The spinless Salpeter equation for a particle of mass 1 in the exponential well

In the continuum in three dimensions (ħ = c = 1), H = √(p² + 1) + V(r), with V = −0.4e^(−0.2r). Bound the lowest level E for ℓ = 0 and 1. Gaps are relative to the binding energy below 1.

Bounds are rounded outwards (lower ones down, upper ones up). Gaps and other percentages come from the printed numbers.

Two local substitutes for the root give lower bounds. One is Herbst's inequality, which in the sector ℓ is |p| ≥ C/r with C = 2Γ(ℓ/2 + 1)²/Γ(ℓ/2 + ½)². It's applied after √(p² + 1) ≥ s|p| + √(1 − s²) for any s in [0, 1]. The other uses that the square root is operator monotone: for any φ(r), 1 + p² ≥ M = 1 + φ′ + (2ℓ + 2)φ/r − φ², so H ≥ V + √M if M ≥ 0. From above, the root lies below each tangent (1 + p² + μ²)/(2μ), which gives a Schrödinger operator, and Ritz's method can take it exactly in momentum space. All bounds are proved in interval arithmetic. Brackets show the gap to the best bound on the other side.

For ℓ = 0, where the binding energy is about 0.136 (uncertified):
- With C = 2/π and s = 0.32, V + 0.32C/r ≥ −0.1664, with its minimum at r ≈ 1.9, and the mass adds about 0.9474, so E ≥ 0.781 (61%).
- φ = 0.2r e^(−0.2r) gives M = 1 + 0.6e^(−0.2r) − 0.04r e^(−0.2r) − 0.04r²e^(−0.4r) and E ≥ 0.853 (7.8%), tightest at r ≈ 3.7.
- φ = 0.1r e^(−0.2r) + 0.48r/(5 + r) gives M = 1 + 0.3e^(−0.2r) − 0.02r e^(−0.2r) + 1.44/(5 + r) − 0.01r²e^(−0.4r) − 0.096r²e^(−0.2r)/(5 + r) − 0.48r/(5 + r)² − 0.2304r²/(5 + r)² and E ≥ 0.8594 (3.1%), tightest at r ≈ 4.5.
- The best φ solves a Klein–Gordon problem: a validated node count shows 1 + p² ≥ max(0.86348 − V, 0)², so E ≥ 0.86348 (0.11%).
- The nonrelativistic tangent μ = 1 adds 1 to the level of p²/2 + V, at most −0.132482, so E ≤ 0.86752 (3.0%).
- The tangent μ = 1.066 adds about 1.002043 to the level of p²/2.132 + V, at most −0.136574, so E ≤ 0.86547 (1.5%).
- The radial function e^(−0.38r) has ⟨V⟩ = −6859/34560 ≈ −0.198466 and ⟨p²⟩ = 0.1444, so Jensen's inequality would put its kinetic term below 1.069767. Its momentum density, ∝ p²/(p² + 0.1444)⁴, gives about 1.065693, so E ≤ 0.86723 (2.8%).
- Polynomials of 4, 6 and 8 terms times e^(−0.8r) give E ≤ 0.8636458, 0.8636265 and 0.8636264 (0.8 s).
So 0.86348 ≤ E ≤ 0.8636264, a gap of 0.11%. The last Ritz step gained under 0.1% of that.

For ℓ = 1, where the binding energy is about 0.0579 (uncertified):
- With C = π/2 and s = 0.37, V + 0.37C/r ≥ −0.03444, with its minimum at r ≈ 4.0, and the mass adds about 0.92903, so E ≥ 0.8945 (82%).
- φ = 0.36r/√(4 + r²) gives M = 1 + 1.8/√(4 + r²) − 0.1296r²/(4 + r²) − 0.36r²/(4 + r²)^(3/2) and E ≥ 0.9310 (19%), tightest at r ≈ 4.3.
- φ = 0.194r/√(4 + r²) + 0.0622r e^(−0.1r) gives M = 1 + 0.311e^(−0.1r) − 0.00622r e^(−0.1r) − 0.00386884r²e^(−0.2r) + 0.97/√(4 + r²) − 0.0241336r²e^(−0.1r)/√(4 + r²) − 0.037636r²/(4 + r²) − 0.194r²/(4 + r²)^(3/2) and E ≥ 0.9400 (3.7%), tightest at r ≈ 0 and 6.1.
- The best φ gives E ≥ 0.942058 (0.11%).
- The nonrelativistic tangent μ = 1 adds 1 to the level of p²/2 + V, at most −0.0542963, so E ≤ 0.945704 (6.3%).
- The tangent μ = 1.069 adds about 1.0022268 to the level of p²/2.138 + V, at most −0.0587116, so E ≤ 0.943516 (2.5%).
- The radial function r e^(−0.38r) has ⟨V⟩ ≈ −0.1243861 and ⟨p²⟩ = 0.1444, so Jensen's inequality would put its kinetic term below 1.0697664. Its momentum density, ∝ p⁴/(p² + 0.1444)⁶, gives about 1.0675979, so E ≤ 0.943212 (2.0%).
- Polynomials of 4, 6 and 8 terms times r e^(−0.6r) give E ≤ 0.94213458, 0.94212203 and 0.94212198 (1.0 s).
So 0.942058 ≤ E ≤ 0.94212198, a gap of 0.11%. The last Ritz step gained under 0.1% of that.

The step from ℓ = 0 to ℓ = 1 is therefore between 0.07843 and 0.07865.